One qubit and two modes with transverse and longitudinal coupling

With Pauli matrices X, Y, Z and untruncated oscillators a and b, in units of a's quantum,
H = a†a + 1.5b†b + 0.6X(a + a†) + 0.8Z(b + b†).
Bound the ground energy E from below, by sums of squares and by constraints on the ground state's moments.

Bounds are rounded outwards (lower ones down, upper ones up). Gaps and percentages come from the printed numbers, unless stated otherwise.

H is real and commutes with X(−1)^(b†b) and Z(−1)^(a†a). A Ritz state with up to 8 quanta gives E ≤ −0.645902, which is S ≈ 0.646 below the uncoupled level at 0. Dropping the squares A†A with A = 0.6X + a and 1.5A†A with A = (8/15)Z + b leaves −59/75, so E ≥ −0.7867, a gap of 0.22 S.

Any other squares A†A may be dropped too, if what remains acts on the qubit alone. Letting A combine a, a†, b, b† and qubit operators of the same symmetry gives no real gain. Further terms in A, the best pair first:
iYb and iYb†: −0.6626, 88% closed (in their place, the pair with iYa would reach about −0.6626).

Pruned and rounded, such a certificate is H = R + Σ Qᵢⱼvᵢ†vⱼ, with Q positive semidefinite and given by its lower triangle:
v = (X, a, a†, iYb, iYb†),
Q = [0.593; 0.503, 0.971; 0.097, 0, 0.029; −0.695, 0, −0.203, 1.457; −0.105, −0.203, 0, 0, 0.043].
Expanding reproduces H's terms with oscillators, here up to adjoints:
Xa: 0.503 + 0.097 = 0.6
Zb: 0.695 + 0.105 = 0.8
a†a: 0.971 + 0.029 = 1
b†b: 1.457 + 0.043 = 1.5
iYab: 0.203 − 0.203 = 0
What remains is R = −0.665, so E ≥ −0.665. This short version closes 86% of the first gap.

Allowing every A that is linear in the oscillators is the same as minimizing ⟨H⟩ over moments of degree 2 with all ⟨A†A⟩ ≥ 0, and gives −0.6626. An eigenstate also has ⟨[H, O]⟩ = 0, which that optimum violates. For example, with shares from unrounded bounds:
[H, Zb] = −0.8 − 1.5Zb − 1.2i(Yab + Ya†b) has the mean 0.069. Imposed alone, it closes 9.7% of what is left.
[H, Xa] = −0.6 − Xa + 1.6i(Yab + Yb†a) has the mean 0.047. Imposed alone, it closes 5.0% of what is left.
A ground state has ⟨O†[H, O]⟩ ≥ 0 as well, since O cannot lower its energy. The cases that limit the fourth moments are
O = a²: ⟨1.2Xa†²a + 2a†²a²⟩ ≤ 0.
O = ab: ⟨0.8Za†b†a + 0.6Xa†b†b + 2.5a†b†ab⟩ ≤ 0.
O = b²: ⟨1.6Zb†²b + 3b†²b²⟩ ≤ 0.

In the table O runs over the products whose commutator fits the degree, and ⟨Oᵢ†[H, Oⱼ]⟩ is a positive matrix.
constraints | moments | lower bound | gap/S | time
degree 2: squares | 8 | −0.6626 | 0.026 | 10 ms
and [H, O] | 8 | −0.6593 | 0.021 | 10 ms
and O†[H, O] | 8 | −0.6593 | 0.021 | 20 ms
degree 4: squares alone | 37 | −0.6626 | 0.026 | 40 ms
and O†[H, O] for O = a², ab, b² | 37 | −0.64654 | 9.9e-4 | 30 ms
and [H, O] | 37 | −0.64626 | 5.5e-4 | 30 ms
and O†[H, O] | 37 | −0.645916 | 2.2e-5 | 50 ms
Squares of degree 4 alone gain nothing, as their quartic terms cannot cancel. The solver's residuals are bounded with the ground state's ‖aᵏψ‖ ≤ 0.6ᵏ and ‖bᵏψ‖ ≤ (8/15)ᵏ, which follow from taking those powers for O. Maximizing ⟨H⟩ under the last row's constraints gives E ≤ −0.64575 with no trial state.

With ⟨H⟩ held below the Ritz bound, the sixth row encloses these moments of the equal mixture of ground states:
moment | first row's optimum (uncertified) | proved
⟨Xa⟩ | −0.431 | [−0.413, −0.405]
⟨Zb⟩ | −0.417 | [−0.398, −0.391]
⟨a²⟩ | 0.258 | [0.243, 0.248]
⟨a†a⟩ | 0.230 | [0.205, 0.216]
⟨b†b⟩ | 0.194 | [0.173, 0.180]